A particle in a convex octagon

The vertices are A(7, 0), B(9, 1), C(10, 7), D(4, 10), E(3, 10), F(2, 9), G(0, 2) and H(3, 1). Bound the lowest eigenvalue λ of the continuum −∇² with hard walls.

Bounds are rounded outwards (lower ones down, upper ones up), and mean energies are rounded up. Gaps and errors come from the printed bounds.

Each side has a linear function d that vanishes on it, and a point's distance from it is d/|∇d|.

side | function | length | value at (5, 5) | length/distance
AB | d₁ = 2y + 7 − x | √5 | 12 | 5/12
BC | d₂ = y + 53 − 6x | √37 | 28 | 37/28
CD | d₃ = 24 − x − 2y | 3√5 | 9 | 5/3
DE | d₄ = 10 − y | 1 | 5 | 1/5
EF | d₅ = x + 7 − y | √2 | 7 | 2/7
FG | d₆ = 7x + 4 − 2y | √53 | 29 | 53/29
GH | d₇ = x + 3y − 6 | √10 | 14 | 5/7
HA | d₈ = x + 4y − 7 | √17 | 18 | 17/18

The area is S = 70, the perimeter P = 32.007, and the last column adds up to Q = 7.3768. As 15d₃ + d₆ + 8d₈ = 308, the inradius is R ≤ 308/(15√5 + √53 + 8√17) ≤ 4.174. With j = 2.4048255… the first zero of J₀, the classical inequalities for convex regions give:

name | inequality | bound
Hersch | λ ≥ (π/2R)² | 0.1416
Makai | λ ≥ (πP/4S)² | 0.1289
Faber–Krahn | λ ≥ πj²/S | 0.2595
Pólya–Szegő | λ ≤ j²Q/2S | 0.3048
Pólya | λ ≤ (πP/2S)² | 0.5159

Next, |∇ψ|² = (1/10)(∂xψ + 3∂yψ)² + (1/10)(3∂xψ − ∂yψ)². The longest chords in these directions are (14/5)×(1, 3) (between D and (6/5, 8/5)) and (65/23)×(3, −1) (between B and (12/23, 88/23)). On a chord t×v, the squared derivative along v costs at least π²/t², so λ ≥ π²(5/392 + 529/42250) ≥ 0.2494.

Barta's bound is the infimum of −∇²φ/φ for a positive φ. With φ = d₁^0.2 d₂^0.8 d₃^0.7 d₄^0.3 d₅^0.1 d₆^0.9 d₇^0.5 d₈^0.5 that ratio is

0.8/d₁² + 5.92/d₂² + 1.05/d₃² + 0.21/d₄² + 0.18/d₅² + 4.77/d₆² + 2.5/d₇² + 4.25/d₈² − 2.56/(d₁d₂) + 0.84/(d₁d₃) + 0.24/(d₁d₄) + 0.12/(d₁d₅) + 3.96/(d₁d₆) − 1/(d₁d₇) − 1.4/(d₁d₈) − 4.48/(d₂d₃) + 0.48/(d₂d₄) + 1.12/(d₂d₅) + 63.36/(d₂d₆) + 2.4/(d₂d₇) + 1.6/(d₂d₈) − 0.84/(d₃d₄) − 0.14/(d₃d₅) + 3.78/(d₃d₆) + 4.9/(d₃d₇) + 6.3/(d₃d₈) − 0.06/(d₄d₅) − 1.08/(d₄d₆) + 0.9/(d₄d₇) + 1.2/(d₄d₈) − 1.62/(d₅d₆) + 0.2/(d₅d₇) + 0.3/(d₅d₈) − 0.9/(d₆d₇) + 0.9/(d₆d₈) − 6.5/(d₇d₈).

Exact Bernstein coefficients on 15 triangles show it to be at least 0.21. At (5.2, 4.7), where d = (11.2, 26.5, 9.4, 5.3, 7.5, 31, 13.3, 17), it is 0.2108. This bound is below Faber–Krahn's.

Crouzeix–Raviart elements prove λ₂ ≥ 0.661, so Temple's bound is mean − variance/(0.661 − mean). The trial states are d₁d₂d₃d₄d₅d₆d₇d₈ times a polynomial. The mean energy and variance below belong to the polynomial that is best for Temple, and Rayleigh's upper bound has its own.

degree | terms | mean | variance | Temple | Rayleigh | gap/Rayleigh | time
0 | 1 | 0.3149 | 0.04811 | 0.1758 | 0.3149 | 44% | 6 ms
1 | 3 | 0.3381 | 0.04822 | 0.1887 | 0.3099 | 39% | 7 ms
2 | 6 | 0.3299 | 0.0437 | 0.1979 | 0.2895 | 32% | 9 ms
4 | 15 | 0.3343 | 0.03825 | 0.2172 | 0.2821 | 23% | 10 ms
6 | 28 | 0.3340 | 0.03504 | 0.2268 | 0.2791 | 19% | 20 ms
8 | 45 | 0.3333 | 0.0330 | 0.2325 | 0.2778 | 16% | 40 ms

Lehmann–Goerisch with 1201 quintic finite-element functions gives 0.2762649 ≤ λ ≤ 0.2762651. Measured from the latter, Temple's error at degree 8 is about 29 times Rayleigh's. At H, with 175.6°, ψ grows as r^1.03, but these polynomials as r².